A renormalized lower bound for the spin-½ Ising chain with a field along z and a Dzyaloshinskii–Moriya term

Each site n ∈ ℤ has a spin Sₙ of length ½ (ħ = 1), and

H = Σₙ [−SˣₙSˣₙ₊₁ − 0.75 Sᶻₙ + 0.25 (SᶻₙSˣₙ₊₁ − SˣₙSᶻₙ₊₁)].

Bound the ground-state energy per site, e, by consistent marginals that a matrix-product tensor compresses.

Bounds are rounded outwards (lower ones down, upper ones up). Gaps come from the printed numbers.

Take the matrix-product state with A(↑) = [[5, 0], [0, 2]] and A(↓) = [[0, −2], [−2, 0]]. On the entries 11, 12, 22 of a symmetric M, its transfer map M → ΣAMAᵀ is [[25, 0, 4], [0, 14, 0], [4, 0, 4]], with leading eigenvalue (29 + √505)/2 ≈ 25.74. Contracting with the fixed point [[0.845, 0], [0, 0.155]] (shown rounded) on both sides gives ⟨SˣₙSˣₙ₊₁⟩ = 0.08416, ⟨Sᶻₙ⟩ = 0.44467 and ⟨SᶻₙSˣₙ₊₁ − SˣₙSᶻₙ₊₁⟩ = 0.00000, so e ≤ −0.4176. Bond dimension χ = 16 gives e ≤ −0.417984. The best product state found has −0.390625, which puts the correlation energy at about 0.027359. Gaps to −0.417984, in brackets below, are fractions of that.

Minimizing the energy over density matrices of a window whose left and right marginals agree gives e ≥ −0.451 on 2 sites (121%), −0.429 on 3 (40%), −0.42251 on 4 (17%), −0.4201 on 5 (7.7%), −0.4191 on 6 (4.1%) and −0.41854 on 7 (2.0%), the last in 2 s.

Beyond six sites, keep only ω = (1⊗W⊗1)ρ(1⊗W⊗1)ᵀ, of side 4χ², where W sends the inner spins to the product of their matrices: ↑↑ → [[25, 0], [0, 4]], ↑↓ → [[0, −10], [−4, 0]], ↓↑ → [[0, −4], [−10, 0]], ↓↓ → [[4, 0], [0, 4]], and so on. If R and L multiply in one more spin's matrix on the right and on the left, the next length's ω′ ⪰ 0 has tr_right ω′ = (1⊗R)ω(1⊗R)ᵀ and tr_left ω′ = (L⊗1)ω(L⊗1)ᵀ. The true state meets all these conditions whatever the tensor, so each entry below is a lower bound on e. A column ends when it stalls, closes the gap or grows costly.

sites | side of ρ | the tensor above | a χ = 3 tensor with energy −0.417979 | a χ = 4 tensor with energy −0.417984
8 | 256 | −0.41829 (1.1%), 0.2 s | −0.41829 (1.1%), 0.4 s | −0.41829 (1.1%), 2 s
12 | 4096 | −0.418027 (0.16%), 0.2 s | −0.418016 (0.12%), 1 s | −0.418016 (0.12%), 8 s
16 | 65536 | −0.418006 (0.080%), 0.3 s | −0.417989 (0.018%), 2 s | −0.417989 (0.018%), 15 s
24 | 2²⁴ | −0.418005 (0.077%), 0.5 s | −0.417985 (0.0037%), 3 s | −0.417985 (0.0037%), 30 s
32 | 2³² | −0.418005 (0.077%), 0.7 s | not run | not run

Compression leaves a gap of 0.000001 at best in this table, 556 times smaller than the 0.000556 of seven full sites. A random χ = 2 tensor gives −0.41809 (0.39%) on 12 sites. Altogether −0.417985 ≤ e ≤ −0.417984. The lower bound comes from the table's entry for 24 sites and χ = 4, and the upper from the state with χ = 16, by separate certificates that are not printed.

uncertified mean | optimum on 24 sites, χ = 4 | a trial state of large χ
SˣₙSˣₙ₊₁ | 0.0890 | 0.0890
Sᶻₙ | 0.4386 | 0.4386
SᶻₙSˣₙ₊₁ − SˣₙSᶻₙ₊₁ | −0.00003 | −0.00003